Weighted clusters for the mixed-spin (1, 3/2) Heisenberg model on the two-sublattice hyperhoneycomb lattice, J = (1, 1)

Spins 1 (A sites) and 3/2 (B sites) sit on the infinite hyperhoneycomb lattice (the three-coordinated net (10,3)-b). Its 3D cell has four sites (A1, A2, B1, B2), and B1(0,1,0) is B1 shifted by (0,1,0) cells. Each cell's six bonds form two symmetry classes:
class 1, J₁ = 1: A1–B2, A2–B1 (making dimers)
class 2, J₂ = 1: A1–B1, A1–B1(0,1,0), A2–B2(0,0,−1), A2–B2(1,0,−1) (making chains)
H = Σ J Sᵢ·Sⱼ counts each bond once, with ħ = 1. Bound the ground-state energy per site, e.

Bounds are rounded outwards (lower ones down, upper ones up), and a tiny safety margin can shift even round values. Gaps and percentages come from the printed numbers.

Let c₁, c₂ be the means of ⟨S·S⟩ over each class. Then e = 0.5 c₁ + c₂. Adding angular momenta shows c₁ + 2c₂ ≥ −11/2 on a three-arm star (A1, B1, B2, B1(0,1,0)). Multiplying by 0.5 gives e ≥ −2.7500.

Any state bounds e from above. These repeat a unit along the given cell vectors, perhaps with commuting or disjoint gates on top, so that interval arithmetic can evaluate them on the infinite lattice.
optimized unit | repeated by | e ≤
four unentangled spins | (1,0,0) (0,1,0) (0,0,1) | −2.25 + 10⁻⁶
four spins with 6 commuting gates exp(−iθSᶻSᶻ), one a bond, in local axes | (1,0,0) (0,1,0) (0,0,1) | −2.5691
one 8-site cluster | (1,0,0) (0,2,0) (0,1,−1) | −2.4589
one 8-site cluster joined by four 2-site gates | (1,1,−2) (1,0,0) (0,1,0) | −2.5853

For Anderson's cluster bound, spread one cell's total couplings, 2 for c₁ and 4 for c₂, over the matching terms in a cluster, to make an operator W. Averaged over its symmetry copies, ⟨W⟩ = 4e in the ground state, so e ≥ λ/4 for its lowest eigenvalue λ. The weights can be tuned, and other terms added with weights that cancel over equivalent places, since neither changes that average. These are six of 40 clusters tried with tuned weights, each the best trade-off of bound and simplicity in its size range, except V, picked as a weaker contrast:
I, A1 with one of its three neighbours and two further sites: A1, B2, A2(0,0,1), A2(−1,0,1)
II, A1 with its three neighbours: A1, B2, B1, B1(0,1,0)
III, a class-2 bond with three of its four neighbours and one further site: A1, B1, B2, A1(0,−1,0), B1(0,1,0), B2(0,−1,0)
IV, B1 with two of its three neighbours and four further sites: B1, A1, A1(0,−1,0), B2, B2(0,−1,0), B1(0,1,0), B1(0,−1,0)
V, B1 with two of its three neighbours and four further sites: B1, A1, A1(0,−1,0), B1(0,1,0), B1(0,−1,0), A2(0,1,0), A2(0,−1,0)
VI, a class-2 bond with its four neighbours and three further sites: A1, B1, A2, B2, A1(0,−1,0), B1(0,1,0), B2(0,−1,0), A2(0,0,1), A2(−1,0,1)

The table has certified lower bounds on e, with the number of free weights in brackets. The gap is from a row's best bound to the best trial state's energy, relative to that energy's magnitude, 2.5853.
cluster | sites | bonds by class | equal weights | tuned weights | added pair terms | added four-site terms | gap | seconds
I | 4 | 1+2 | −3.0001 | none free | none free | none free | 16% | <0.1
II | 4 | 1+2 | −2.7501 | none free | none free | none free | 6.4% | <0.1
III | 6 | 2+3 | −2.8110 | −2.7472 (3) | −2.7294 (12) | −2.7294 (19) | 5.6% | 0.7
IV | 7 | 2+4 | −2.7299 | −2.7271 (1) | −2.7147 (4) | −2.7147 (5) | 5.0% | 1
V | 7 | 2+4 | −3.1040 | −3.1019 (1) | −3.1019 (2) | none free | 20% | 0.2
VI | 9 | 3+5 | −2.9046 | −2.7438 (5) | −2.7209 (26) | not run | 5.2% | 51
On IV, tuned weights close 1.9% of the gap from −2.7299, added pair terms 8.6% and added four-site terms none. The 6 sites of III beat the 7 of V by 0.3725.

Number the sites of IV from 1 to 7. Each row's terms share its weight evenly.
for | terms | equal weight | mean in a ground state of that W | tuned weight
c₁ | 2–4, 3–5 | 2 | −1.857 | 2
c₂ | 1–2, 1–3 | 2 | −1.746 | 2.2
c₂ | 2–6, 3–7 | 2 | −1.857 | 1.8
Equal weights let c₂ be −1.857 on 2–6 but −1.746 on the equivalent 1–2. Tuning gives these two terms the weights 0.90 and 1.1, and both means become −1.796 in a mixture of the tuned W's lowest states. For total Sᶻ = 7/2, 9/2, 11/2, 13/2, 15/2, W's lowest levels are −10.9083, −10.9083, −10.9083, −6.8626, −2.2864, and no other sector goes below the least of them. With these rounded weights, interval Cholesky factorization proves W ≥ −10.9084, so e ≥ −2.7271.

That optimum still tells apart operators that the lattice makes equivalent. Added terms equalize the set below, the best of up to four tried, using one of the three further free weights.
added terms | mean beforehand | weight
S·S on 1–4, 1–5 | 2.166 | −0.7
S·S on 4–6, 5–7 | 2.249 | 0.7
The three earlier weights are now 2, 2.2, 1.8. With this rounding, W ≥ −10.8601, so e ≥ −2.7151, a gain of 0.012. The table's −2.7147 comes from a separate certificate, with all four free weights tuned to seven decimals.

The best lower bound is the table's entry for IV with added pair terms, whose certificate isn't printed. So −2.7147 ≤ e ≤ −2.5853, which is 0.3353 to 0.4647 below the unentangled state's −2.25. Quantum Monte Carlo on 1024 sites at temperature 1/20 gives an uncertified −2.6265 ± 0.0005, 68% of the way from the lower bound to the upper.
uncertified mean | optimum of cluster IV | best trial state | difference × coefficient in e
c₁ | −1.8758 | −1.6337 | 0.1211
c₂ | −1.7767 | −1.7685 | 0.0082
The last column adds up to 0.1293, which differs from cluster IV's gap of 0.1294 owing to rounding.

Retuning cluster IV, without added terms, at other values of J₂ gives these bounds, beside its uncertified means:
J₂ | e ≥ | c₁ | c₂
0.25 | −1.4953 | −2.33 | −1.32
0.5 | −1.8670 | −2.13 | −1.61
0.75 | −2.2857 | −1.98 | −1.73
1.25 | −3.1817 | −1.77 | −1.84
1.5 | −3.6447 | −1.69 | −1.86
2 | −4.5864 | −1.58 | −1.90
Used as a trial state at another J₂, the original ground state has energy e + (c₂)(J₂ − 1), which can't be below that row's bound. Since e ≤ −2.5853, J₂ = 2 gives c₂ ≥ (−4.5864 + 2.5853)/1 ≥ −2.002 and J₂ = 0.25 gives c₂ ≤ (−1.4953 + 2.5853)/(−0.75) ≤ −1.453.